Error bounds on the quadrupole moment Θ_xx of isobenzofuran

Isobenzofuran, C₈H₆O, has the SMILES c1ccc2cocc2c1, whose order numbers its heavy atoms. It is held planar, with these (y, z) in Å and their images under y → −y: C1 (0.72, −1.87), C3 (−1.44, −0.70), C4 (−0.73, 0.54), C5 (−1.10, 1.86), O6 (0, 2.65). Hydrogens lie on the outer bisectors, with C–H = 1.09 Å. Ĥ is the Coulomb Hamiltonian of 8 of its 10 valence π electrons (54 electrons in all are frozen) in 8 orbitals: π₂² π₃² π₄² π₅² of Hartree–Fock (RHF) in 6-31G, and the 4 virtual π combinations closest to the STO-3G space. Its rounded integrals define a finite-basis problem, not the continuum one. Energies are in mEh, with totals counted from E(RHF) = −381.095 Eh. The Fock levels are π₂ −495 (16% each on C1 and C2), π₃ −389 (19% each on C3 and C9), π₄ −358 (20% each on C1 and C2), π₅ −269 (24% each on C5 and C7), π₆ 149, π₇ 270 (23% each on C1 and C2), π₈ 301 (16% each on C3 and C9) and π₉ 463 (19% each on C4 and C8). Percentages are uncertified weights of orbitals on atoms and, below, of vectors in excitations i → a of the RHF determinant (only the largest are listed).

ψ is the lowest of 900 ¹A₁ states (in C₂v), and A is the quadrupole moment Θ_xx, ½Σq(3x² − r²) over all charges q, about the centre of nuclear charge (in ea₀²). Operators are projected on these states. Atomic orbitals are the valence STO-3G functions, projected on all valence π orbitals, inactive ones included, and Löwdin-orthogonalized. Enclose ⟨A⟩ in ψ from the means E, a and standard deviations σ, Δ of Ĥ, A in trial states φ: configuration interaction truncated by excitation rank. A sharp floor under the second level may be used. Bounds are rounded outwards. Widths are taken from the printed bounds; other table entries, intermediate steps and diagnostics use unrounded values.

As an exception, ratios quoted in the text come from the printed numbers. Bounds on sin θ and the margin after ± are rounded up, and the worst-case cos θ down.

The one-electron matrix of A has the rounded eigenvalues 0.24, 0.59, 4.27, 4.28, 5.66, 7.01, 7.72, 8.39, and the nuclei and frozen electrons add −41.87. Filling the unrounded ones from either end with 4 pairs gives A₋ = −23.2 ≤ A ≤ A₊ = 15.7. Shell by shell, RHF gives −41.869 (nuclei and frozen electrons) + 2×4.216 (π₂) + 2×3.441 (π₃) + 2×4.424 (π₄) + 2×5.285 (π₅) ≈ −7.14. The determinant's Δ² = 2×2.51² (π₄ → π₈) + 2×2.38² (π₃ → π₇) + 2×1.84² (π₂ → π₆) + 2×1.60² (π₅ → π₉) + 2×0.985² (π₂ → π₈) + 2×0.957² (π₃ → π₉) + … ≈ 6.30², and its σ² = 266² is 9.5% π₃ π₅ → π₆ π₈, 8.3% π₄ π₅ → π₆ π₇ and 5.8% π₃ π₄ → π₇ π₈. The second ¹A₁ level (36% π₄ → π₆), rounded down, is β = 144. A verified Cholesky factorization of Ĥ − β plus a rank-one term proves that only ψ lies below it (this step needs the whole matrix, and is not timed below).

Write ψ = φ cos θ + χ sin θ, with χ ⊥ φ. Any admixture of levels above β adds to the spread of φ's energy, so (Temple, Eckart) tan θ ≤ σ/(β − E), which for CISD is 103.5/(144 + 87.3): at worst, sin θ = 0.409 and cos θ = 0.9125. If B ⪰ 0 has mean b in φ, Cauchy–Schwarz gives ⟨B⟩ ≥ ⟨ψ|B|φ⟩²/b ≥ (b cos θ − Δ sin θ)²/b for a positive bracket (Weinhold). Here a = −6.88 and Δ = 5.389. For B = A + 23.2 the bracket is 16.32×0.9125 − 5.389×0.409 = 12.69, so ⟨A⟩ ≥ −23.2 + 12.69²/16.32 ≈ −13.4. For B = 15.7 − A the bracket is 22.58×0.9125 − 5.389×0.409 = 18.40, so ⟨A⟩ ≤ 15.7 − 18.40²/22.58 ≈ 0.7. Without Δ, the bound a ± (A₊ − A₋) sin θ = −6.88 ± 15.9 is 2.3 times as wide.

The same steps for each trial state, with the milliseconds taken to find it, give:
φ | dimension | ms | E | σ | a | Δ | sin θ ≤ | lower | upper
RHF | 1 | <0.1 | 0.0 | 266 | −7.14 | 6.30 | 0.880 | −23.0 | 14.5
CISD | 81 | 0.4 | −87.3 | 104 | −6.88 | 5.39 | 0.409 | −13.4 | 0.7
CISDT | 289 | 3 | −88.3 | 99.0 | −6.85 | 5.38 | 0.393 | −13.0 | 0.4
CISDTQ | 611 | 15 | −95.3 | 23.3 | −6.79 | 5.22 | 0.0970 | −8.0 | −5.5
CISDTQ5 | 819 | 40 | −95.3 | 20.7 | −6.79 | 5.22 | 0.0862 | −7.8 | −5.7
CISDTQ56 | 891 | 54 | −95.5 | 2.46 | −6.79 | 5.21 | 0.0103 | −6.90 | −6.67

The RHF value, −7.135, is first excluded by CISDTQ56, and that proves that correlation in this space raises ⟨A⟩ by 0.23 to 0.47 ea₀². ⟨A⟩ is negative, as CISDTQ is the first to prove. The width at CISDTQ56 is 66% of 0.350, the distance from RHF's −7.135 to the uncertified true −6.785.

Diagonalization (uncertified) gives E₀ = −95.52 and ⟨A⟩ = −6.785, and locates the slack. For some of the trial states, the table compares the bound on sin θ that an exact E₀ would allow with the true value, and then shows what the error χ is made of and how much it changes ⟨A⟩:
φ | E − E₀ | Eckart's √((E − E₀)/(β − E₀)) | true sin θ | χ | cosine of χ and (A − a)φ | linear term, sin 2θ ⟨χ, Aφ⟩ | ⟨A⟩ − a
CISD | 8.2 | 0.19 | 0.089 | 70% quadruples | 0.078 | 0.074 | 0.097
CISDT | 7.2 | 0.18 | 0.081 | 85% quadruples | 0.049 | 0.042 | 0.063
CISDTQ | 0.26 | 0.033 | 0.012 | 65% 6-fold excitations | 0.045 | 0.0054 | 0.0059
CISDTQ5 | 0.19 | 0.029 | 0.0096 | 94% 6-fold excitations | 0.019 | 0.0019 | 0.0023
CISDTQ56 | 0.0020 | 0.0029 | 0.00081 | 66% 8-fold excitations | 0.0083 | 7.0×10⁻⁵ | 7.2×10⁻⁵

At CISDT, the bound on sin θ is 4.9 times the truth: it allows for an error only 240 above E₀, while the root-mean-square excitation is 1230. For CISDT, (A − a)φ is 86% singles and χ mainly quadruples, and taking the two as parallel overstates the linear term 20-fold.

With CISDTQ56's sin θ ≤ 0.0103, other observables are bounded too:
observable | range | RHF | a | Δ | lower | upper
C4–C5 π bond order, ½(u†v + v†u) summed over spin, for their atomic p_x orbitals u and v, averaged over its C₂v images | [−0.81, 0.99] | 0.751 | 0.721 | 0.320 | 0.714 | 0.728
number of promoted electrons, the total occupation of the orbitals that RHF leaves empty | [0, 8] | 0 | 0.281 | 0.729 | 0.265 | 0.297